Frustrating spins 1/2 on a singly bridged pair of tetrahedra

All 8 sites have spin s = 1/2. H = Σ J Sᵢ·Sⱼ over 13 bonds:
J = 1 on 1–3, 2–3, 3–4, 5–8, 6–8, 7–8
J = −1 on 4–5
J = x on 1–2, 1–4, 2–4, 5–6, 5–7, 6–7
As x rises from 0, bound the first point x* at which the ground state's total spin changes.

Bounds are rounded outwards (lower ones down, upper ones up), and the intercepts and slopes of the states' lines are rounded up. Percentages come from the printed bounds.

Write H = A + xB. For x ≤ 0, Lieb–Mattis applies to the sublattices {1,2,4,5,6,7} and {3,8}, of spins 6×1/2 = 3 and 2×1/2 = 1, so S = 2. Let E be the lowest energy with S = 2, and F that of the other 4 sectors. Certified diagonalization (<0.1 s) gives, at x = 0:
S | multiplets | energy ≥ | slope ⟨B⟩ ≤
0 | 14 | −2.359 | 1.042
1 | 28 | −2.553 | 1.185
2 | 20 | −2.698 | 1.491
3 | 7 | −0.751 | 1.501
4 | 1 | 1.249 | 1.501

Split B into solvable pieces, with S(…) summing spins:
  0.5 S(1,2,4)² ≥ 0.5×(1/2)×(3/2) = 0.375; likewise S(5,6,7)²
Subtract the squares' s(s+1) terms, 3×0.75 = 2.25. So B ≥ 2×0.375 − 2.25 = −1.5. By Weyl, F ≥ −2.553 − 1.5x while E's state at x = 0 gives E ≤ −2.697 + 1.491x, so x* ≥ 0.144/2.991 ≥ 0.0481.

E and F are concave, so they lie above their chords and below their states' lines ⟨A⟩ + x⟨B⟩. The spin holds while one of E's lines is under F's chords, and has changed once one of F's lines is under E's chords. A coarse scan first finds the spin changed at x = 0.5, so start there.
x = 0.5: E ≥ −1.956 with line −2.692 + 1.476x, and F ≥ −2.404 (S = 0) with line −1.832 − 1.142x.
  −2.697 + 1.491x minus F's chord is −0.144 at 0 and 0.4525 at 0.5, so x* ≥ 0.5×0.144/0.5965 ≥ 0.12.
  −1.832 − 1.142x minus E's chord is 0.866 at 0 and −0.447 at 0.5, so x* ≤ 0.5×0.866/1.313 ≤ 0.33.
x = 0.2: E ≥ −2.4 with line −2.697 + 1.487x, and F ≥ −2.335 (S = 1) with line −2.53 + 0.98x.
  [0, 0.2] is safe: at worst, at 0.2, −2.399 < −2.335.
  −2.697 + 1.487x minus F's chord is −0.0646 at 0.2 and 0.4505 at 0.5, so x* ≥ 0.2 + 0.3×0.0646/0.5151 ≥ 0.237.
x = 0.3: E ≥ −2.252 with line −2.696 + 1.485x, and F ≥ −2.244 (S = 1) with line −2.494 + 0.838x.
  [0.2, 0.3] is safe: at worst, at 0.3, −2.250 < −2.244.
  −2.697 + 1.487x minus F's chord is −0.0069 at 0.3 and 0.4505 at 0.5, so x* ≥ 0.3 + 0.2×0.0069/0.4574 ≥ 0.303.
  −2.494 + 0.838x minus E's chord is 0.0094 at 0.3 and −0.119 at 0.5, so x* ≤ 0.3 + 0.2×0.0094/0.1284 ≤ 0.315.
x = 0.32: E ≥ −2.2218 with line −2.6965 + 1.4837x, and F ≥ −2.2412 (S = 0) with line −2.0643 − 0.5524x.
  −2.6965 + 1.4837x minus F's chord is −0.00739 at 0.3 and 0.019484 at 0.32, so x* ≥ 0.3 + 0.02×0.00739/0.026874 ≥ 0.3054.
  −2.0643 − 0.5524x minus E's chord is 0.02198 at 0.3 and −0.019268 at 0.32, so x* ≤ 0.3 + 0.02×0.02198/0.041248 ≤ 0.3107.
x = 0.308: E ≥ −2.2396 with line −2.6966 + 1.4841x, and F ≥ −2.237 (S = 1) with line −2.491 + 0.8251x.
  [0.3, 0.308] is safe: at worst, at 0.308, −2.239 < −2.237.
  −2.6965 + 1.4837x minus F's chord is −0.0025204 at 0.308 and 0.019484 at 0.32, so x* ≥ 0.308 + 0.012×0.0025204/0.0220044 ≥ 0.3093.
  −2.0643 − 0.5524x minus E's chord is 0.0051608 at 0.308 and −0.019268 at 0.32, so x* ≤ 0.308 + 0.012×0.0051608/0.0244288 ≤ 0.3106.
x = 0.311: E ≥ −2.2351 with line −2.6965 + 1.484x, and F ≥ −2.2365 (S = 0) with line −2.0799 − 0.5031x.
  −2.6965 + 1.4837x minus F's chord is −0.0025204 at 0.308 and 0.0014307 at 0.311, so x* ≥ 0.308 + 0.003×0.0025204/0.0039511 ≥ 0.3099.
  −2.0799 − 0.5031x minus E's chord is 0.0047452 at 0.308 and −0.0012641 at 0.311, so x* ≤ 0.308 + 0.003×0.0047452/0.0060093 ≤ 0.3104.

So 0.3099 ≤ x* ≤ 0.3104. The width is 0.16% of the lower end, and Weyl's bound reached 16% of that end. To first order in x, S = 1 would cross at (−2.553 + 2.698)/(1.491 − 1.185) ≈ 0.474. Classical spins start to cant near 0.333. Further diagonalization finds a ground state with S = 0 at x = 0.311, 0.5, 1, 1.5, 2, 3, 5 and 10.